Raising a lower bound a few operators at a time: 4 electrons in 5 orbitals of silylacetylene with its C1–C2 bond stretched to 1.70 Å

Silylacetylene (C₂H₄Si, SMILES C#C[SiH3], with its heavy atoms numbered from the left), with its C1–C2 bond stretched from 1.20 to 1.70 Å. Its heavy atoms lie along y. We keep 4 electrons in 5 localized RHF/def2-SVP orbitals, and freeze the other 26. Filled in the mean field: 1 = πx(C1–C2), 2 = πz(C1–C2). Empty: 3 = πx*(C1–C2), 4 = πz*(C1–C2), 5 = σ*(C1–C2).

Let a_p and b_p remove an up and a down electron from orbital p, and E_pq = a_p†a_q + b_p†b_q. Then H = Σ h_pq E_pq + ½ Σ (pq|rs) (E_pq E_rs − δ_qr E_ps) is defined by these rounded integrals, with h_pq = h_qp and (pq|rs) = (qp|rs) = (rs|pq). Any others are set to zero. That can drop small repulsion integrals, apart from their mean field, which we add to h. With that and the rounding, this H is only a model of the active space. Energies are in millihartree.
h11 = −1449, h22 = −1449, h33 = −1342, h44 = −1342, h55 = −1309, h13 = 23, h24 = 23
(11|11) = 397, (11|22) = 367, (11|33) = 422, (11|44) = 392, (11|55) = 453, (22|22) = 397, (22|33) = 392, (22|44) = 422, (22|55) = 453, (33|33) = 469, (33|44) = 432, (33|55) = 494, (44|44) = 469, (44|55) = 494, (55|55) = 653
(12|12) = 15, (13|13) = 147, (14|14) = 13, (15|15) = 26, (23|23) = 13, (24|24) = 147, (25|25) = 26, (34|34) = 19, (35|35) = 40, (45|45) = 40
(11|13) = −9, (11|24) = −7, (22|13) = −7, (22|24) = −9, (33|13) = 4, (33|24) = 3, (44|13) = 3, (44|24) = 4, (55|13) = −15, (55|24) = −15
(12|34) = 15, (13|24) = 121, (14|23) = 13

E₀ is the lowest energy of this finite-basis H for N↑ = 2 up and N↓ = 2 down electrons. Write u_p = a_p†a_p and d_p = b_p†b_p for the occupations. ⟨H⟩ is linear in the moments, the expectation values of normal-ordered products, which make up the reduced density matrices (RDMs). As H is real, we can take the state to be real, so that a product and its adjoint have the same moment. We also average every state over exchanging up and down, so that ⟨d1⟩ = ⟨u1⟩ and so on. Minimizing ⟨H⟩ over all values of the moments that meet a chosen set of necessary conditions is a semidefinite program, and gives a lower bound (the variational 2-RDM method, or bootstrap).

The N-representability conditions that we impose are:
- Sum rules: ⟨(N↑ − 2)X⟩ = ⟨(N↓ − 2)X⟩ = 0, where X is 1, a_p†a_q or b_p†b_q.
- Box bounds: a product of occupations has a moment between 0 and 1, and any other moment is within ±0.5.
- ⟨A†A⟩ ≥ 0 for each single operator A that is a product of one or two creators or annihilators.
- The square O†O has ⟨O†O⟩ ≥ 0 for every real combination O of the operators in a chosen basis, so that their moment matrix ⟨A†B⟩ is positive semidefinite. It has a block for each way of changing N↑ and N↓, up to exchanging them: a†a (with b†b and 1), a†b, aa, ba, a†a†, a†b†, a and a†. Complete blocks give the P (pair), Q (hole pair) and G (particle–hole) conditions.

This H is small enough to diagonalize, so we do that first. To make a trial state, we take the main kets of the exact lowest state, and optimize and round their amplitudes. This trial state, which we don't normalize, gives an upper bound. In its kets, pq creates the singlet pair a_p†b_q† + a_q†b_p†, and pp creates a_p†b_p†.
ψ = 50|11 22⟩ − 12|11 44⟩ − 12|22 33⟩ + 6|33 44⟩ + 4|12 34⟩ − 3|13 24⟩ − 2|11 33⟩ − 2|22 44⟩
Its energy is U ≈ −3683.000, and its correlation energy, counted from its first ket, is 119. The orbitals hold 1.83, 1.83, 0.17, 0.17 and 0.00 electrons. By the gap we mean U minus the lower bound, and by a gain or loss a rise or fall of the lower bound. We also solve with complete blocks beforehand, and use that bound and E₀ to judge our progress and decide when to stop.

We start with the operators that come nearest to annihilating ψ, those whose ⟨A†A⟩ in ψ is under 0.2 times its average over all states with this number and spin:
Block a†a: a1†a4, a1†a5, a2†a3, a2†a5, a3†a5, a4†a5, u5, b1†b4, b1†b5, b2†b3, b2†b5, b3†b5, b4†b5, d5
Block a†b: a1†b1, a1†b4, a1†b5, a2†b2, a2†b3, a2†b5, a3†b3, a3†b5, a4†b4, a4†b5, a5†b5
Block aa: all but a2a1, a4a1 and a3a2
Block ba: b3a1, b5a1, b4a2, b5a2, b1a3, b5a3, b2a4, b5a4, b1a5, b2a5, b3a5, b4a5, b5a5
Block a†a†: a1†a2†, a1†a3†, a2†a4†
Block a†b†: a1†b1†, a1†b2†, a1†b3†, a1†b4†, a2†b1†, a2†b2†, a2†b3†, a2†b4†, a3†b1†, a3†b2†, a4†b1†, a4†b2†
Block a: a5
Block a†: a1†, a2†
The bound is then −5157.

At each step we look for single operators or small groups that would rule out the current minimizer, and shortlist them, mainly by cheap estimates that use ψ. We try each candidate by solving again, and keep the one that raises the bound most per operator. Those that we show or work through are picked afterwards: the winner, and a sample that favours large gains and violations. Choices are made before rounding, and ties or very near ties are broken arbitrarily. Gains, losses and computed bounds follow from the rounded gaps, so a very small gain or loss shows as zero. Moments, matrix entries, weights and other diagnostics are each rounded from unrounded values, so they can disagree in the last digits, or show as zero when small. Numbers are computed in floating point unless they are called proved. Proved bounds are rounded outwards, and the windows between them come from the printed numbers, as do percentages. By the minimizer we mean the optimal moments, taken near their analytic centre if they aren't unique.

In tables, O combines the new operators, and perhaps some already in the basis, so that its square has a negative average at the minimizer.

Steps 1 to 5, showing only what we keep:
step | gap | add | O | ⟨O†O⟩ | in ψ | gain
1 | 1474 | a3†b4† | a3†b4† − 0.7 a1†b4† − 0.7 a3†b2† | −1.9 | 0.94 | 250
2 | 1224 | a2a1 | a2a1 + a4a3 | −1.0 | 0.74 | 212
3 | 1012 | a3†b3† | a1†b1† + 0.8 a3†b3† | −0.69 | 0.27 | 135
4 | 877 | a4†b4† | a4†b4† + 0.9 a1†b1† + 0.8 a3†b3† | −1.4 | 1.1 | 141
5 | 736 | a4a1, a3a2 | a4a1 − a3a2 + 0.8 a4a3 | −2.4 | 0.25 | 251

The dual solution is a certificate: it writes ⟨H⟩ as the bound plus nonnegative terms, such as weighted squares. A term's slack is its value in ψ, so the slacks add up to the gap and show where the bound, or ψ, falls short. In a tight certificate, an operator's square can therefore have a large weight only if the operator nearly annihilates ψ. A certificate's split into squares isn't unique, so squares that we quote in different places can come from different splits.

Step 6. The gap is 485. We try 31 candidates, and show 7.
Slack in each block or other part of the certificate, leaving out any that rounds to zero: box bounds 133, single operators 3, a†b 2, aa 156, ba 7, a†b† 184.
Terms with most slack, taking at most one from each block: the square of a4a3 + 0.67 a2a1 + 0.05 a4a1 − 0.05 a3a2 with weight 323 has 102; the square of a1†b2† + 0.6 a3†b4† + 0.11 a2†b1† + … with weight 404 has 72; 80(0.5 + ⟨a3†b3†b5a5⟩) has 40.
(a) The minimizer has ⟨a3†b3†b5a5⟩ = −0.5 (0.00 in ψ; coefficient 80 in ⟨H⟩, counting every term with this moment), ⟨u3⟩ = 0.31, ⟨u5⟩ = 0 and ⟨u3u5⟩ = 0. For O = b3†b5 + 0.7 a5†a3,
⟨O†O⟩ = [⟨u5⟩ − ⟨u3u5⟩] + 0.49[⟨u3⟩ − ⟨u3u5⟩] + 1.4⟨a3†b3†b5a5⟩ = 0.00 + 0.15 − 0.70 = −0.55, against 0.042 in ψ.
Adding a5†a3 gains 37.
(b) The minimizer has ⟨a1†b1†b5a5⟩ = −0.5 (0.00 in ψ; coefficient 52 in ⟨H⟩), ⟨a2†b2†b5a5⟩ = −0.5 (0.00 in ψ; coefficient 52 in ⟨H⟩), ⟨u1d1⟩ = 0.49 (0.89 in ψ), ⟨u1⟩ = 0.69, ⟨u2⟩ = 0.69, ⟨u2d2⟩ = 0.49, ⟨u5d5⟩ = 0 and ⟨a1†b1†b2a2⟩ = −0.11. For O = a1†b1† + a2†b2† + 0.7 a5†b5†,
⟨O†O⟩ = [1 − 2⟨u1⟩ + ⟨u1d1⟩] + [1 − 2⟨u2⟩ + ⟨u2d2⟩] + 0.49[1 − 2⟨u5⟩ + ⟨u5d5⟩] + 2⟨a1†b1†b2a2⟩ + 1.4⟨a1†b1†b5a5⟩ + 1.4⟨a2†b2†b5a5⟩ = 0.11 + 0.11 + 0.49 − 0.22 − 0.70 − 0.70 = −0.91, against 0.65 in ψ.
Adding a5†b5† gains 86.
Gains from other candidates: a1†a3, b2†b4 and b3†b1 → 13; a5†a1 → 22; a5†a4 → 37; a5†b3 → 38; b4a4 → 40.
We keep a5†b5†, which puts a pair into σ*(C1–C2).

Step 7. The gap is 399. We try 29 candidates, and show 7.
The off-diagonal moments that lower the minimizer's energy most, relative to ψ, are ⟨a1†a2†a4a3⟩ = −0.46 (−0.06 in ψ; coefficient 432 in ⟨H⟩), ⟨a1†b4†b2a3⟩ = −0.30 (0.02 in ψ; coefficient 484 in ⟨H⟩), ⟨a1†b2†b4a3⟩ = −0.39 (−0.13 in ψ; coefficient 484 in ⟨H⟩) and ⟨a3†b3†b5a5⟩ = −0.5 (0.00 in ψ; coefficient 80 in ⟨H⟩).
Gains from some candidates: b4†b1 → 6; a3†b2 → 13; a5†b3 → 19; a5†b4 → 19; b3a3 → 19; b4a4 → 19; a4†b3† → 14.
A larger group can help where its members can't. So when progress is slow, we may also add many of a block's operators at once, and repeatedly drop those that the certificate needs least. Of the groups along the way that are small enough for one step (never over 14) and keep over 15% of the gain that the pruning starts with, we take the one that gains most per operator. Blocks that are hardly violated or lack fewer than four operators are left out. A dash means that the operators added gain too little to be worth pruning, or that pruning left no such group.
block | lowest eigenvalue if complete | missing operators | gain from all | group left by pruning | its gain | per operator
a†a | −0.84 | 37 | 383 | a2†a4, a3†a1, a4†a2, b1†b3, b2†b4, b3†b1 | 240 | 40
a†b | −0.37 | 14 | 66 | a1†b3, a3†b2 | 14 | 7.0
ba | −0.67 | 12 | 71 | b1a2, b2a2, b3a2, b3a3, b1a4, b3a4, b4a4 | 57 | 8.1
a†b† | −0.36 | 9 | 14 | – | – | –
We keep a2†a4, a3†a1, a4†a2, b1†b3, b2†b4 and b3†b1.

If a square averages to −v at the minimizer, forcing it up to zero should raise the bound by about kv²/2, where k is its stiffness. A new operator often gains more than that, since it allows other squares too. One extra solve gives the stiffness of every square: 1/k = gᵀ(∇²Φ)⁻¹g, where g is the gradient of that average with respect to the independent moments, and Φ = −μ Σ log det is the interior-point solver's barrier, summed over the blocks and scalar inequalities, at the central path's point with μ = gap/200. These estimates can be a poor guide, so we leave them out at steps where box bounds account for much of the gap.

Step 8. The gap is 159.1. We try 26 candidates, and show 8.
Off the diagonal, the energy is lowered most by ⟨a1†a2†a4a3⟩ = −0.28 (−0.06 in ψ; coefficient 432 in ⟨H⟩), ⟨a3†b3†b5a5⟩ = −0.5 (0.00 in ψ; coefficient 80 in ⟨H⟩), ⟨a4†b4†b5a5⟩ = −0.5 (0.00 in ψ; coefficient 80 in ⟨H⟩) and ⟨a1†b4†b2a3⟩ = −0.05 (0.02 in ψ; coefficient 484 in ⟨H⟩).
The minimizer has ⟨a1†a2†a4a3⟩ = −0.28 (−0.06 in ψ; coefficient 432 in ⟨H⟩) and ⟨a1†b4†b2a3⟩ = −0.05 (0.02 in ψ; coefficient 484 in ⟨H⟩). For A = b1†b3, B = a2†a4, C = b4†b2 and D = a3†a1,
⟨A†A⟩ = ⟨u3⟩ − ⟨u1u3⟩ = 0.12
⟨A†B⟩ = ⟨a1†b4†b2a3⟩ = −0.05, ⟨B†B⟩ = ⟨u4⟩ − ⟨u2u4⟩ = 0.21
⟨A†C⟩ = ⟨a1†a2†a4a3⟩ = −0.28, ⟨B†C⟩ = ⟨a2†b2†b4a4⟩ = −0.29, ⟨C†C⟩ = ⟨u2⟩ − ⟨u2u4⟩ = 0.79
⟨A†D⟩ = ⟨a1†b1†b3a3⟩ = −0.16, ⟨B†D⟩ = ⟨a1†a2†a4a3⟩ = −0.28, ⟨C†D⟩ = ⟨a1†b4†b2a3⟩ = −0.05, ⟨D†D⟩ = ⟨u1⟩ − ⟨u1u3⟩ = 0.88
So O = A + 0.9B + 0.6C + 0.4D has ⟨O†O⟩ = −0.38, against 0.14 in ψ.
Adding b4†b2 would give the enlarged matrix the lowest eigenvalue −0.16, whose eigenvector's square has stiffness 3400, which suggests a gain of 44. It gains 34.0.
Other candidates:
add | lowest eigenvector of the enlarged matrix | eigenvalue −v | eigenvector's square in ψ | k | kv²/2 | gain
a1†a3 | 0.7 a1†a3 + 0.5 b2†b4 + 0.4 a4†a2 + 0.3 b3†b1 + … | −0.18 | 0.047 | 3300 | 53 | 30.8
a3†a4, a4†a1, b4†b3 | 0.7 b4†b3 + 0.5 a2†a3 + 0.4 a3†a4 − 0.2 b2†b3 + … | −0.40 | 0.078 | 42 | 3.4 | 6.3
b4†b1 | 0.7 b2†b3 − 0.5 a2†a3 − 0.4 b4†b1 + 0.3 a1†a4 + … | −0.066 | 0.10 | 430 | 0.9 | 1.1
b4†b3 | 0.8 b4†b3 + 0.6 a2†a3 − 0.09 a1†a4 − 0.07 b2†b3 + … | −0.25 | 0.051 | 43 | 1.3 | 1.4
b5†b4 | 0.8 a4†a5 + 0.6 b5†b4 | −0.41 | 0.034 | 380 | 32 | 16.4
a5†b3 | 0.7 a3†b5 − 0.7 a5†b3 | −0.44 | 0.038 | 1000 | 97 | 23.7
b3a3 | 0.7 b3a3 + 0.6 b5a5 − 0.2 b4a2 − 0.2 b2a4 + … | −0.56 | 0.035 | 650 | 102 | 27.3
We keep b4†b2, which moves an electron from πz(C1–C2) to πz*(C1–C2). To see why a2†a4 and b4†b2 go together, note that a2†a4|11 44⟩ = b4†b2|11 22⟩. These kets have amplitudes −12 and 50 in ψ, so they cancel in a2†a4 + 0.24 b4†b2. Its square averages to 0.024 in ψ, against 0.080 for a2†a4 alone. The new certificate has b4†b2 in the square of b1†b3 + 0.95 a2†a4 + 0.85 b2†b4 + 0.3 b4†b2 + …, with weight 192, and its cross terms with b4†b2 supply 109 of the coefficient 294 of ⟨a2†b2†b4a4⟩ in ⟨H⟩.

Step 9. The gap is 125.1. We try 25 candidates, and show 12.
(a) The minimizer has ⟨a3†b3†b5a5⟩ = −0.5 (0.00 in ψ; coefficient 80 in ⟨H⟩), ⟨a4†b4†b5a5⟩ = −0.5 (0.00 in ψ; coefficient 80 in ⟨H⟩), ⟨a3†b3†b4a4⟩ = −0.26 (0.02 in ψ; coefficient 38 in ⟨H⟩), ⟨u3d3⟩ = 0, ⟨u4d4⟩ = 0.01 and ⟨u5d5⟩ = 0. For O = b5a5 + 0.8 b3a3 + 0.8 b4a4,
⟨O†O⟩ = ⟨u5d5⟩ + 0.64⟨u3d3⟩ + 0.64⟨u4d4⟩ + 1.6⟨a3†b3†b5a5⟩ + 1.6⟨a4†b4†b5a5⟩ + 1.28⟨a3†b3†b4a4⟩ = 0.00 + 0.00 + 0.01 − 0.80 − 0.80 − 0.33 = −1.92, against 0.10 in ψ.
Adding b3a3 and b4a4 gains 66.1, and separately they gain 25.9 and 23.8.
(b) The minimizer has ⟨a2†b3†b4a3⟩ = −0.18 (0.00 in ψ; coefficient 0 in ⟨H⟩), ⟨u3⟩ = 0.12, ⟨u2u3⟩ = 0.06 and ⟨u3u4⟩ = 0.06. For O = a2†a3 + b4†b3,
⟨O†O⟩ = [⟨u3⟩ − ⟨u2u3⟩] + [⟨u3⟩ − ⟨u3u4⟩] + 2⟨a2†b3†b4a3⟩ = 0.06 + 0.06 − 0.36 = −0.24, against 0.093 in ψ.
Adding b4†b3 gains 1.3.
(c) The minimizer has ⟨u5⟩ = 0 and ⟨u3u5⟩ = 0. For O = b3†b5 + 0.9 a5†a3,
⟨O†O⟩ = [⟨u5⟩ − ⟨u3u5⟩] + 0.81[⟨u3⟩ − ⟨u3u5⟩] + 1.8⟨a3†b3†b5a5⟩ = 0.00 + 0.10 − 0.90 = −0.80, against 0.070 in ψ.
Adding a5†a3 gains 23.7.
Gains from other candidates: a3†a4 → 2.8; d2 → 3.1; b3†b4 → 2.8; b5†b3 → 23.7; a5†b3 → 23.7; a5†b4 → 22.4; b3a3 → 25.9; b4a4 → 23.8; a4†b3† → 6.6.
We keep b3a3 and b4a4. The new certificate has b3a3 in the square of b3a3 + 0.44 b5a5 + 0.19 b4a4 + 0.09 b3a1 + …, with weight 69, and its cross terms with b3a3 supply 60 of the coefficient 80 of ⟨a3†b3†b5a5⟩ in ⟨H⟩.

Step 10. The gap is 59.0. We try 30 candidates.
Terms with most slack: the square of a2†a4 + 0.99 b1†b3 + 0.86 b2†b4 + 0.58 a3†a1 + … with weight 173 has 17; the square of a1†b1† + 0.99 a2†b2† + 0.39 a5†b5† + 0.38 a3†b3† + … with weight 67 has 11; the square of b3a3 + 0.59 b5a5 + 0.22 b4a4 + 0.05 b3a1 + … with weight 68 has 5.
Off the diagonal, the energy is lowered most by ⟨a1†b2†b4a3⟩ = −0.21 (−0.13 in ψ; coefficient 484 in ⟨H⟩), ⟨a1†a2†a4a3⟩ = −0.12 (−0.06 in ψ; coefficient 432 in ⟨H⟩), ⟨a1†b3†b1a3⟩ = −0.08 (0.01 in ψ; coefficient 294 in ⟨H⟩) and ⟨a2†b2†b5a5⟩ = −0.25 (0.00 in ψ; coefficient 52 in ⟨H⟩).
As a check, we then solve for each operator not yet in block a†a, with these gains: the constant → 1.6; u1 → 3.2; a1†a2 → 2.0; a1†a3 → 15.0; a2†a1 → 0.9; u2 → 2.5; a3†a2 → 0.0; u3 → 4.7; a3†a4 → 0.4; a4†a1 → 0.7; a4†a3 → 1.7; u4 → 2.1; a5†a1 → 2.2; a5†a2 → 5.7; a5†a3 → 0.0; a5†a4 → 0.0; d1 → 3.1; b1†b2 → 2.0; b2†b1 → 0.9; d2 → 2.9; b3†b2 → 0.0; d3 → 4.5; b3†b4 → 0.4; b4†b1 → 0.7; b4†b3 → 1.7; d4 → 2.8; b5†b1 → 2.2; b5†b2 → 5.7; b5†b3 → 0.0; b5†b4 → 0.0.
And for each not yet in block a†b: a1†b2 → 0.0; a1†b3 → 0.2; a2†b1 → 0.0; a2†b4 → 0.9; a3†b1 → 0.0; a3†b2 → 0.0; a3†b4 → 0.4; a4†b1 → 0.0; a4†b2 → 0.8; a4†b3 → 0.4; a5†b1 → 2.2; a5†b2 → 5.6; a5†b3 → 0.0; a5†b4 → 0.0.
The best of these is also the best of our candidates. We keep a1†a3, which moves an electron from πx*(C1–C2) to πx(C1–C2). Note that a1†a3|22 33⟩ = b3†b1|11 22⟩. These kets have amplitudes −12 and 50 in ψ, so they cancel in a1†a3 + 0.24 b3†b1. Its square averages to 0.024 in ψ, against 0.080 for a1†a3 alone. The new certificate has a1†a3 in the square of a1†a3 + b1†b3 + 0.8 a2†a4 + 0.47 b3†b1 + …, with weight 110, and its cross terms with a1†a3 supply 220 of the coefficient 294 of ⟨a1†b3†b1a3⟩ in ⟨H⟩.

Step 11. The gap is 44.0. We try 30 candidates, and show 9.
Slack by part: box bounds 0.4, single operators 4.1, a†a 8.1, a†b 1.7, aa 3.1, ba 3.2, a†a† 0.1, a†b† 23.3.
(a) The minimizer has ⟨a2†b2†b5a5⟩ = −0.17 (0.00 in ψ; coefficient 52 in ⟨H⟩), ⟨u2d2⟩ = 0.82, ⟨u4d4⟩ = 0.03, ⟨u5d5⟩ = 0, ⟨a2†b2†b4a4⟩ = −0.24 and ⟨a4†b4†b5a5⟩ = 0. For O = b4a4 + b5a5 + 0.4 b2a2,
⟨O†O⟩ = ⟨u4d4⟩ + ⟨u5d5⟩ + 0.16⟨u2d2⟩ + 2⟨a4†b4†b5a5⟩ + 0.8⟨a2†b2†b4a4⟩ + 0.8⟨a2†b2†b5a5⟩ = 0.030 + 0.000 + 0.131 + 0.000 − 0.192 − 0.136 = −0.167, against 0.024 in ψ.
Adding b2a2 would give eigenvalue −0.088 and stiffness 1500, so we expect 5.8. It gains 6.2.
(b) The minimizer has ⟨a1†b2†b3a4⟩ = −0.19 (−0.08 in ψ; coefficient 52 in ⟨H⟩) and ⟨a1†b2†b4a3⟩ = −0.22 (−0.13 in ψ; coefficient 484 in ⟨H⟩). For A = a1†b2†, B = a2†b1†, C = a3†b4† and D = a4†b3†,
⟨A†A⟩ = 1 − ⟨u1⟩ − ⟨u2⟩ + ⟨u1d2⟩ = 0.07
⟨A†B⟩ = ⟨a1†b2†b1a2⟩ = 0.033, ⟨B†B⟩ = 1 − ⟨u1⟩ − ⟨u2⟩ + ⟨u1d2⟩ = 0.07
⟨A†C⟩ = ⟨a1†b2†b4a3⟩ = −0.22, ⟨B†C⟩ = ⟨a1†b2†b3a4⟩ = −0.19, ⟨C†C⟩ = 1 − ⟨u3⟩ − ⟨u4⟩ + ⟨u3d4⟩ = 0.86
⟨A†D⟩ = ⟨a1†b2†b3a4⟩ = −0.19, ⟨B†D⟩ = ⟨a1†b2†b4a3⟩ = −0.22, ⟨C†D⟩ = ⟨a3†b4†b3a4⟩ = −0.10, ⟨D†D⟩ = 1 − ⟨u3⟩ − ⟨u4⟩ + ⟨u3d4⟩ = 0.86
So O = A + B + 0.5C + 0.5D has ⟨O†O⟩ = −0.23, against 0.13 in ψ.
Adding a4†b3† would give eigenvalue −0.11 and stiffness 1000, so we expect 6.1. It gains 6.6.
Gains from other candidates: a2†a1 → 0.6; u4 → 4.5; a5†a1 → 3.2; a3†b4 and a4†b3 → 3.2; a5†b1 → 3.1; a5†b2 → 3.1; b1a1 → 6.2.
We keep a4†b3†, which puts a pair into πx*(C1–C2) and πz*(C1–C2). The new certificate has a4†b3† in the square of a2†b1† + 0.82 a1†b2† + 0.28 a4†b3† + 0.26 a3†b4† + …, with weight 58, and its cross terms with a4†b3† supply 26 of the coefficient 52 of ⟨a1†b2†b3a4⟩ in ⟨H⟩.

Step 12. The gap is 37.4. We try 29 candidates, and show 10.
(a) The minimizer has ⟨a1†b1†b5a5⟩ = −0.17 (0.00 in ψ; coefficient 52 in ⟨H⟩), ⟨u1⟩ = 0.87, ⟨u5⟩ = 0 and ⟨u1d5⟩ = 0. For O = a1†b5 − 0.2 a5†b1,
⟨O†O⟩ = [⟨u5⟩ − ⟨u1d5⟩] + 0.04[⟨u1⟩ − ⟨u1d5⟩] + 0.4⟨a1†b1†b5a5⟩ = 0.000 + 0.035 − 0.068 = −0.033, against 0.037 in ψ.
Adding a5†b1 would give eigenvalue −0.032 and stiffness 2200, so we expect 1.1. It gains 3.2.
(b) The minimizer has ⟨u1d1⟩ = 0.85, ⟨u3d3⟩ = 0.03, ⟨u5d5⟩ = 0, ⟨a1†b1†b3a3⟩ = −0.25 and ⟨a3†b3†b5a5⟩ = 0. For O = b3a3 + b5a5 + 0.4 b1a1,
⟨O†O⟩ = ⟨u3d3⟩ + ⟨u5d5⟩ + 0.16⟨u1d1⟩ + 2⟨a3†b3†b5a5⟩ + 0.8⟨a1†b1†b3a3⟩ + 0.8⟨a1†b1†b5a5⟩ = 0.030 + 0.000 + 0.136 + 0.000 − 0.200 − 0.136 = −0.170, against 0.024 in ψ.
Adding b1a1 would give eigenvalue −0.10 and stiffness 1300, so we expect 6.5. It gains 7.1.
Gains from other candidates: a2†a1 → 0.7; u2 and d3 → 5.2; u3 → 3.6; a5†a1 → 3.4; d3 → 3.6; a3†b4 → 1.9; a5†b2 → 3.2; b2a2 → 7.1.
We keep b1a1, which takes a pair from πx(C1–C2). Note that b3a3|22 33⟩ = b1a1|11 22⟩. These kets have amplitudes −12 and 50 in ψ, so they cancel in b3a3 + 0.24 b1a1. Its square averages to 0.0047 in ψ, against 0.062 for b3a3 alone. The new certificate has b1a1 in the square of b5a5 + 0.9 b3a3 + 0.29 b1a1 + 0.23 b4a4 + …, with weight 75, and its cross terms with b1a1 supply 43 of the coefficient 52 of ⟨a1†b1†b5a5⟩ in ⟨H⟩.

Step 13. The gap is 30.3. We try 29 candidates, and show 9.
Terms with most slack: the square of a2†b2† + 0.3 a4†b4† + 0.21 a5†b5† + 0.14 a1†b1† + … with weight 126 has 6; the square of a2†a4 + b2†b4 + 0.94 a1†a3 + 0.94 b1†b3 + … with weight 111 has 5; the square of a4a3 + 0.3 a4a1 − 0.24 a3a2 + 0.04 a2a1 with weight 77 has 2.3.
Off the diagonal, the energy is lowered most by ⟨a1†b2†b4a3⟩ = −0.19 (−0.13 in ψ; coefficient 484 in ⟨H⟩), ⟨a1†a2†a4a3⟩ = −0.088 (−0.056 in ψ; coefficient 432 in ⟨H⟩), ⟨a2†b2†b5a5⟩ = −0.20 (0.00 in ψ; coefficient 52 in ⟨H⟩) and ⟨a3†b4†b3a4⟩ = −0.08 (0.02 in ψ; coefficient 38 in ⟨H⟩).
add | eigenvector | −v | in ψ | k | kv²/2 | gain
u1, d3 | 0.5 a2†a4 + 0.5 b2†b4 + 0.4 d3 + 0.2 a4†a2 + … | −0.086 | 0.055 | 790 | 2.9 | 5.8
a1†a2 | 0.7 a1†a4 + 0.6 b1†b4 + 0.4 a1†a2 − 0.03 b2†b3 + … | −0.029 | 0.025 | 1900 | 0.8 | 1.1
d2 | 0.5 b1†b3 + 0.5 a1†a3 + 0.4 a2†a4 − 0.2 d2 + … | −0.040 | 0.049 | 1000 | 0.8 | 2.1
d2, d3 | 0.5 a2†a4 + 0.5 b2†b4 + 0.5 d3 + 0.3 b1†b3 + … | −0.090 | 0.054 | 730 | 3.0 | 5.9
d3 | 0.6 a2†a4 + 0.6 b2†b4 + 0.5 d3 + 0.2 a4†a2 + … | −0.053 | 0.030 | 2200 | 3.1 | 5.4
b3†b4 | 0.7 b1†b4 + 0.6 a1†a4 − 0.4 b3†b4 + … | −0.025 | 0.024 | 370 | 0.1 | 0.3
a4†b3 | 0.9 a4†b3 − 0.5 a2†b3 − 0.03 a1†b4 | −0.040 | 0.047 | 1000 | 0.8 | 1.6
a5†b2 | a2†b5 − 0.2 a5†b2 | −0.045 | 0.043 | 2000 | 2.0 | 4.5
b2a2 | 0.6 b4a4 + 0.6 b5a5 + 0.3 b2a2 − 0.2 b4a2 + … | −0.10 | 0.023 | 1400 | 7.0 | 8.2
We keep b2a2, which takes a pair from πz(C1–C2). Note that b4a4|11 44⟩ = b2a2|11 22⟩. These kets have amplitudes −12 and 50 in ψ, so they cancel in b4a4 + 0.24 b2a2. Its square averages to 0.0047 in ψ, against 0.062 for b4a4 alone. The new certificate has b2a2 in the square of b5a5 + 0.63 b4a4 + 0.28 b3a3 + 0.22 b2a2 + …, with weight 110, and its cross terms with b2a2 supply 49 of the coefficient 52 of ⟨a2†b2†b5a5⟩ in ⟨H⟩.

Step 14. The gap is 22.11. We try 31 candidates, and show 6.
Terms with most slack: the square of a1†a3 + a2†a4 + b1†b3 + b2†b4 + … with weight 110 has 4.5; the square of b5a5 − 0.5 b3a1 − 0.5 b4a2 − 0.5 b1a3 + … with weight 60 has 2.6.
add | eigenvector | −v | in ψ | k | kv²/2 | gain
u1, u4 | 0.5 a1†a3 + 0.4 u4 + 0.4 b1†b3 + 0.3 a2†a4 + … | −0.086 | 0.056 | 880 | 3.3 | 6.33
u3 | 0.6 a2†a4 + 0.5 b2†b4 + 0.5 u3 + 0.2 b4†b2 + … | −0.042 | 0.027 | 3000 | 2.6 | 5.31
d2 | 0.5 b1†b3 + 0.5 a1†a3 + 0.3 a2†a4 − 0.2 d2 + … | −0.047 | 0.054 | 960 | 1.1 | 2.55
d3 | 0.6 b2†b4 + 0.5 a2†a4 + 0.5 d3 + 0.2 a4†a2 + … | −0.042 | 0.027 | 3000 | 2.6 | 5.31
b4†b3 | 0.7 b2†b3 + 0.6 a2†a3 − 0.4 b4†b3 − 0.04 a1†a4 + … | −0.026 | 0.025 | 430 | 0.15 | 0.26
a1†b2, a2†b1 | 0.6 a1†b2 + 0.6 a2†b1 + 0.4 a1†b4 + 0.4 a2†b3 | −0.022 | 0.037 | 880 | 0.21 | 0.41
We keep u3, which counts the up electrons in πx*(C1–C2).

Step 15. The gap is 16.80. We try 30 candidates, and show 9.
add | eigenvector | −v | in ψ | k | kv²/2 | gain
1 | 0.5 a2†a4 + 0.5 b2†b4 + 0.3 a1†a3 − 0.1 + … | −0.010 | 0.017 | 4300 | 0.22 | 0.64
u2 | 0.5 a2†a4 + 0.4 b2†b4 + 0.4 b1†b3 − 0.1 u2 + … | −0.017 | 0.024 | 2100 | 0.30 | 1.02
a3†a2 | 0.9 b1†b4 + 0.4 b2†b3 − 0.1 a1†a4 + 0.1 a3†a2 + … | −0.0072 | 0.016 | 2300 | 0.06 | 0.38
a4†a3, b2†b1, b4†b3 | 0.6 b2†b1 + 0.5 b4†b3 + 0.5 a4†a3 + 0.2 b2†b3 + … | −0.056 | 0.020 | 600 | 0.94 | 1.17
d1 | 0.5 b2†b4 + 0.5 a2†a4 + 0.3 a1†a3 − 0.1 d1 + … | −0.010 | 0.017 | 3700 | 0.19 | 0.65
d2 | 0.5 b2†b4 + 0.4 a2†a4 + 0.4 a1†a3 − 0.1 d2 + … | −0.016 | 0.023 | 2300 | 0.29 | 1.00
a3†b2 | a1†b4 − 0.2 a3†b2 + 0.1 a2†b3 | −0.029 | 0.016 | 720 | 0.30 | 0.21
a4†b1 | a2†b3 − 0.2 a4†b1 + 0.2 a1†b4 | −0.029 | 0.016 | 720 | 0.30 | 0.21
b2a1, b4a3, b3a4 | 0.8 b4a3 + 0.6 b3a4 + 0.2 b2a1 | −0.032 | 0.028 | 1400 | 0.72 | 0.41
We keep u2, which counts the up electrons in πz(C1–C2).

Step 16. The gap is 15.78. We try 32 candidates, and show 9.
Slack by part: box bounds 0.2, single operators 0.2, a†a 5.7, a†b 1.4, aa 1.1, ba 4.2, a†b† 3.0.
Terms with most slack: the square of a2†a4 + 0.85 b1†b3 + 0.84 b2†b4 + 0.67 a1†a3 + … with weight 162 has 3.8; the square of b3a1 + b1a3 − 0.23 b3a3 + 0.23 b5a5 + … with weight 35 has 2.5.
(a) The minimizer has ⟨u2d3⟩ = 0.091 (0.057 in ψ), ⟨a1†b2†b4a3⟩ = −0.20 (−0.13 in ψ; coefficient 484 in ⟨H⟩), ⟨u1⟩ = 0.89, ⟨u3⟩ = 0.109 and ⟨u1d4⟩ = 0.10. For O = a2†b3 − 0.2 a4†b1,
⟨O†O⟩ = [⟨u3⟩ − ⟨u2d3⟩] + 0.04[⟨u1⟩ − ⟨u1d4⟩] + 0.4⟨a1†b2†b4a3⟩ = 0.018 + 0.032 − 0.080 = −0.030, against 0.012 in ψ.
Adding a4†b1 would give eigenvalue −0.031 and stiffness 700, so we expect 0.34. It gains 0.27.
(b) The minimizer has ⟨u2u3⟩ = 0.10 (0.06 in ψ). For A = a2†a3 and B = b4†b1,
⟨A†A⟩ = ⟨u3⟩ − ⟨u2u3⟩ = 0.0037
⟨A†B⟩ = ⟨a1†b2†b3a4⟩ = −0.091, ⟨B†B⟩ = ⟨u1⟩ − ⟨u1u4⟩ = 0.78
So O = A + 0.1B has ⟨O†O⟩ = −0.0067, against 0.015 in ψ.
Adding b4†b1 would give eigenvalue −0.0084 and stiffness 2200, so we expect 0.08. It gains 0.43.
(c) The minimizer has ⟨a1†b4†b3a2⟩ = −0.093 (−0.03 in ψ; coefficient 60 in ⟨H⟩), ⟨a1†a4†a3a2⟩ = −0.107 (−0.06 in ψ; coefficient −424 in ⟨H⟩), ⟨a3†b4†b3a4⟩ = −0.04 (0.02 in ψ; coefficient 38 in ⟨H⟩), ⟨u1u2⟩ = 0.78, ⟨u3u4⟩ = 0.00 and ⟨a1†b2†b1a2⟩ = 0.04. For O = a4†a3 + b4†b3 + 0.8 a2†a1 + 0.8 b2†b1,
⟨O†O⟩ = 2[⟨u3⟩ − ⟨u3u4⟩] + 1.28[⟨u1⟩ − ⟨u1u2⟩] + 2⟨a3†b4†b3a4⟩ + 3.2⟨a1†a4†a3a2⟩ + 3.2⟨a1†b4†b3a2⟩ + 1.28⟨a1†b2†b1a2⟩ = 0.22 + 0.14 − 0.08 − 0.34 − 0.30 + 0.05 = −0.31, against 0.013 in ψ.
Adding a2†a1, a4†a3, b2†b1 and b4†b3 would give eigenvalue −0.10 and stiffness 540, so we expect 2.7. They gain 2.54.
Gains from other candidates: a3†a2 → 0.44; a4†a1 → 0.43; d1 → 0.59; b4†b3 → 0.02; a3†b2 → 0.26; b2a1, b1a2, b4a3 and b3a4 → 2.19.
We keep a2†a1, a4†a3, b2†b1 and b4†b3. The new certificate has a2†a1 in the square of a4†a3 + 0.99 a2†a1 + 0.95 b4†b3 + 0.93 b2†b1 + …, with weight 15, and its cross terms with a2†a1 supply 27 of the coefficient 60 of ⟨a1†b4†b3a2⟩ in ⟨H⟩.

Step 17. The gap is 13.24. We try 31 candidates, and show 6.
add | eigenvector | −v | in ψ | k | kv²/2 | gain
a4†a1 | 0.9 b2†b3 + 0.2 b1†b4 + 0.2 a4†a1 − 0.2 b4†b3 + … | −0.031 | 0.026 | 1500 | 0.72 | 2.10
u4, d2, d3 | 0.6 d3 − 0.4 u3 − 0.4 d2 + 0.4 u2 + … | −0.062 | 0.022 | 680 | 1.3 | 2.06
d1 | 0.6 u2 − 0.6 d1 − 0.4 u3 − 0.3 b1†b3 + … | −0.038 | 0.031 | 1700 | 1.2 | 1.33
d1, d4 | 0.5 d4 + 0.5 u2 − 0.5 u3 − 0.5 d1 + … | −0.092 | 0.0087 | 740 | 3.1 | 2.96
b3†b2 | 0.9 a1†a4 + 0.2 a2†a3 + 0.2 b3†b2 + 0.1 b2†b3 + … | −0.026 | 0.022 | 2200 | 0.74 | 1.95
a2†b4 | 0.7 a1†b1 + 0.6 a2†b2 − 0.2 a2†b4 + 0.07 a4†b4 + … | −0.0034 | 0.0078 | 3500 | 0.02 | 0.02
We keep a4†a1, which moves an electron from πx(C1–C2) to πz*(C1–C2). Note that b2†b3|12 34⟩ = −a4†a1|11 22⟩. These kets have amplitudes 4 and 50 in ψ, so they cancel in b2†b3 + 0.08 a4†a1. Its square averages to 0.015 in ψ, against 0.022 for b2†b3 alone. The new certificate has a4†a1 in the square of b2†b3 + 0.48 a1†a4 + 0.28 b1†b4 + 0.15 a4†a1 + …, with weight 89, and its cross terms with a4†a1 supply 27 of the coefficient 52 of ⟨a1†b2†b3a4⟩ in ⟨H⟩.

Step 18. The gap is 11.14. We try 28 candidates, and show 9.
Slack by part: box bounds 0.2, single operators 0.2, a†a 7.2, a†b 0.2, aa 0.4, ba 1.4, a†b† 1.5.
Terms with most slack: the square of b2†b4 + 0.99 b1†b3 + 0.72 a2†a4 + 0.7 a1†a3 + … with weight 172 has 3.1; the square of a1†b2† + a2†b1† − 0.33 a2†b3† − 0.33 a3†b2† + … with weight 19 has 0.6.
(a) The minimizer has ⟨u3d4⟩ = 0.070 (0.03 in ψ), ⟨u1d2⟩ = 0.876 (0.861 in ψ), ⟨u1⟩ = 0.903, ⟨u2⟩ = 0.902, ⟨u3⟩ = 0.097, ⟨u4⟩ = 0.098, ⟨u1u4⟩ = 0.069, ⟨u1d3⟩ = 0.010, ⟨u2u3⟩ = 0.068 and ⟨u2d4⟩ = 0.010. For O = u2 − u3 − d1 + d4,
⟨O†O⟩ = ⟨u2⟩ + ⟨u3⟩ + ⟨u1⟩ + ⟨u4⟩ − 2⟨u2u3⟩ − 2⟨u1d2⟩ + 2⟨u2d4⟩ + 2⟨u1d3⟩ − 2⟨u3d4⟩ − 2⟨u1u4⟩ = 2.000 (diagonal) − 2.126 (cross terms) = −0.126, against 0.035 in ψ.
Adding d1 and d4 would give eigenvalue −0.033 and stiffness 860, so we expect 0.47. They gain 0.99, and separately they gain 0.21 and 0.37.
(b) The minimizer has ⟨a1†b2†b3a4⟩ = −0.14 (−0.08 in ψ; coefficient 52 in ⟨H⟩) and ⟨a2†b2†b4a4⟩ = −0.251 (−0.226 in ψ; coefficient 294 in ⟨H⟩). For A = a2†b4, B = a4†b2 and C = a3†b1,
⟨A†A⟩ = ⟨u4⟩ − ⟨u2d4⟩ = 0.0875
⟨A†B⟩ = −⟨a2†b2†b4a4⟩ = 0.2506, ⟨B†B⟩ = ⟨u2⟩ − ⟨u2d4⟩ = 0.892
⟨A†C⟩ = −⟨a1†b2†b3a4⟩ = 0.138, ⟨B†C⟩ = −⟨a1†b4†b3a2⟩ = 0.012, ⟨C†C⟩ = ⟨u1⟩ − ⟨u1d3⟩ = 0.89
So O = A − 0.3B − 0.15C has ⟨O†O⟩ = −0.0029, against 0.011 in ψ.
Adding a2†b4, a3†b1 and a4†b2 would give eigenvalue −0.0072 and stiffness 1600, so we expect 0.04. They gain 0.05, and separately they gain 0.01, 0.01 and 0.00.
Gains from other candidates: the constant → 0.31; a3†a2 → 0.13; u4 → 0.43; d1 → 0.21; b3†b2 → 0.39; b4†b1 → 0.21; d4 → 0.37.
We keep d1 and d4.

Step 19. The gap is 10.15. We try 32 candidates, and show 7.
add | eigenvector | −v | in ψ | k | kv²/2 | gain
u1, u4, d2 | 0.6 u3 + 0.4 u1 − 0.4 d4 − 0.4 d2 + … | −0.0079 | 0.0054 | 2400 | 0.07 | 0.19
u1, d2 | 0.5 d4 − 0.5 u3 − 0.4 u1 + 0.4 d2 + … | −0.0068 | 0.0041 | 3400 | 0.08 | 0.19
d2 | 0.5 d4 − 0.5 d1 − 0.5 u3 + 0.2 d2 + … | −0.00085 | 0.0088 | 15000 | 0.01 | 0.04
b3†b2 | 0.7 a1†a4 + 0.7 b2†b3 + 0.3 a2†a3 + 0.09 b3†b2 + … | −0.0031 | 0.012 | 36000 | 0.17 | 0.26
b4†b1 | 0.7 a2†a3 − 0.7 b2†b3 − 0.2 a4†a1 + 0.2 b4†b1 + … | −0.0089 | 0.017 | 1700 | 0.07 | 0.21
a2†b4, a3†b1, a4†b2 | 0.9 a2†b4 − 0.3 a4†b2 + 0.1 a2†b2 − 0.1 a3†b1 + … | −0.0086 | 0.0067 | 4300 | 0.16 | 0.27
a2†b4, a4†b2 | 0.7 a2†b2 + 0.7 a1†b1 + 0.3 a2†b4 − 0.07 a4†b2 + … | −0.00055 | 0.0068 | 8900 | <0.01 | 0.01
We keep b3†b2, which moves an electron from πz(C1–C2) to πx*(C1–C2).

Step 20. The gap is 9.89. We try 31 candidates, and show 7.
Gains from some candidates: u1, u4 and d2 → 0.24; a3†a2 → 0.13; u4 and d3 → 0.23; b4†b1 → 0.13; a1†b3, a2†b4, a3†b1 and a4†b2 → 0.77; a2†b4, a3†b1 and a4†b2 → 0.19; b2a1, b1a2, b4a3 and b3a4 → 0.16.
We again try pruning whole blocks.
block | lowest eigenvalue if complete | missing operators | gain from all | group left by pruning | its gain | per operator
a†a | −0.014 | 19 | 0.41 | – | – | –
a†b | −0.056 | 14 | 1.29 | a1†b3, a2†b4, a3†b1, a4†b1, a4†b2 | 1.17 | 0.23
ba | −0.012 | 8 | 0.17 | – | – | –
We keep a1†b3, a2†b4, a3†b1, a4†b1 and a4†b2.

With 35 operators added, the bound is −3691.72 and the gap is 8.72. We stop here to keep the program small.

Gains from completing one block: a†a → 1.31; a†b → 0.12; ba → 0.00; a†a† → 0.00; a†b† → 0.00.
Completing every block, which gives all of P, Q and G, would leave a gap of 7.37. Adding the T1 and T2 conditions as well, ⟨O†O + OO†⟩ ≥ 0 for every cubic O, would leave 2.876.

To see which of the first 18 choices still matter, we take each out of the final basis in turn:
operators | gain when added | loss if removed now
a3†b4† | 250 | 0.00
a2a1 | 212 | 0.00
a3†b3† | 135 | 1.94
a4†b4† | 141 | 0.73
a4a1, a3a2 | 251 | 0.00
a5†b5† | 86 | 0.01
a2†a4, a3†a1, a4†a2, b1†b3, b2†b4, b3†b1 | 240 | 319
b4†b2 | 34.0 | 17.12
b3a3, b4a4 | 66.1 | 75.4
a1†a3 | 15.0 | 15.98
a4†b3† | 6.6 | 0.00
b1a1 | 7.1 | 6.79
b2a2 | 8.2 | 6.83
u3 | 5.31 | 1.04
u2 | 1.02 | 0.88
a2†a1, a4†a3, b2†b1, b4†b3 | 2.54 | 3.42
a4†a1 | 2.10 | 0.08
d1, d4 | 0.99 | 1.72

The sum-of-squares certificate for the conditions that we chose, rounded to rational numbers and verified in exact arithmetic, proves E₀ ≥ −3691.72. These are some of its main squares:
weight | operator | slack
252 | u5 − 0.94 d5 − 0.77 a2†a4 − 0.74 b2†b4 + … | 2.7
121 | a1†a3 + 0.64 b1†b3 + 0.27 b3†b1 + 0.25 b4†b2 + … | 1.4
51 | b4a4 + 0.3 b3a3 + 0.29 b2a2 + 0.13 b1a1 + … | 0.2
48 | a1†b1† + 0.29 a3†b3† + 0.25 a2†b2† + 0.12 a4†b4† + … | 0.2
27 | a4†a3 + b4†b3 + a2†a1 + b2†b1 + … | 0.2
27 | a1†b3 + 0.99 a2†b4 − 0.36 a3†b1 − 0.36 a4†b2 + … | 0.1

With the trial state, we have proved −3691.72 ≤ E₀ ≤ −3683.00, a window of 8.72, or 7.3% of ψ's correlation energy. Our earlier diagonalization gave E₀ ≈ −3683.72, so the lower bound is off by 8.00 and the upper by 0.72.